A waveguide of width 4 with one bulge

x | 0 | 6 | 9 | 11 | 17
ceiling | 4 | 7 | 7 | 6 | 4
floor | 0 | 0 | 0 | 0 | 0

Two hard walls run straight between these heights, and level beyond them. Bound the eigenvalues λₙ of −∇² below the continuum.

Bounds are rounded outwards (lower ones down, upper ones up), and all levels with the potential V are rounded down. Gaps and percentages come from the printed numbers.

The continuum's edge is π²/16 = 0.6168503. A cross-section of width w costs at least V = π²/w², so the lowest level of −f″ + Vf is a lower bound. Trial states f(x) times the local transverse ground state instead see W = V + (π²(a² + ab + b²)/3 + (a − b)²/4)/w², where a and b are the floor's and ceiling's slopes. So every level of −f″ + Wf is an upper bound (Born–Huang).

x | w | a, b | Ww²
0 to 6 | 4 to 7 | 0, 1/2 | 13π²/12 + 1/16 = 10.75
6 to 9 | 7 | 0, 0 | π² = 9.870
9 to 11 | 7 to 6 | 0, −1/2 | 13π²/12 + 1/16 = 10.75
11 to 17 | 6 to 4 | 0, −1/3 | 28π²/27 + 1/36 = 10.26

At the energy edge − κ², the solution that decays on the left starts with f′/f = κ. By Sturm, a level lies lower exactly if f has a node or ends with f′/f < −κ. In unit steps, integrate with each step's least V at κ = 0.6, and with its largest W at κ = 0.56. The integration carries unrounded values.

to x | w there | least V | f′/f | largest W | f′/f
1 | 9/2 | 0.487 | 0.523 | 0.672 | 0.593
2 | 5 | 0.395 | 0.436 | 0.531 | 0.519
3 | 11/2 | 0.326 | 0.353 | 0.430 | 0.428
4 | 6 | 0.274 | 0.274 | 0.356 | 0.337
5 | 13/2 | 0.234 | 0.197 | 0.299 | 0.249
6 | 7 | 0.201 | 0.117 | 0.255 | 0.159
7 | 7 | 0.201 | 0.054 | 0.201 | 0.046
8 | 7 | 0.201 | −0.003 | 0.201 | −0.057
9 | 7 | 0.201 | −0.059 | 0.201 | −0.172
10 | 13/2 | 0.201 | −0.123 | 0.255 | −0.269
11 | 6 | 0.234 | −0.167 | 0.299 | −0.374
12 | 17/3 | 0.274 | −0.180 | 0.320 | −0.570
13 | 16/3 | 0.307 | −0.158 | 0.361 | −1.165
14 | 5 | 0.347 | −0.084 | 0.411 | node
15 | 14/3 | 0.395 | 0.053 | 0.471 | –
16 | 13/3 | 0.453 | 0.226 | 0.547 | –
17 | 4 | 0.526 | 0.392 | 0.641 | –

The first ends above −0.6 with no node, so no level is below 0.2568. The second has a node, so λ₁ ≤ 0.3033. These and finer steps give these levels, where with V only the first is a bound:

step | levels with V | with W
1 | 0.2627, 0.4009, 0.5366 | 0.2969, 0.4666, 0.5999
1/4 | 0.2701, 0.4165, 0.5531 | 0.2871, 0.4475, 0.5819
1/32 | 0.2725, 0.4213, 0.5581 | 0.2845, 0.4422, 0.5766

Cutting off a lead 1.5 widths down with a Robin wall of coefficient κ leaves a tail that costs at least its threshold minus κ². So λₙ is at least the smaller of that and the cut region's n-th level, which finite elements bound by Lehmann–Goerisch. The same functions, with tails that decay at the rate κ, give upper bounds. Binding is the edge minus the upper bound.

n | κ | lower | upper | binding/edge | gap/binding
1 | 0.5788 | 0.281709 | 0.281710 | 54.3% | 0.00030%
2 | 0.4236 | 0.437360 | 0.437361 | 29.1% | 0.00056%
3 | 0.2197 | 0.568565 | 0.568567 | 7.83% | 0.0041%

Neumann cuts at x = 0 and 17 leave level 4 at or above 0.6835, so exactly three levels lie below the edge. Of the binding energies of the first three, in steps of 1/32, V gives 103%, 109% and 122%, and W gives 99%, 97% and 83%.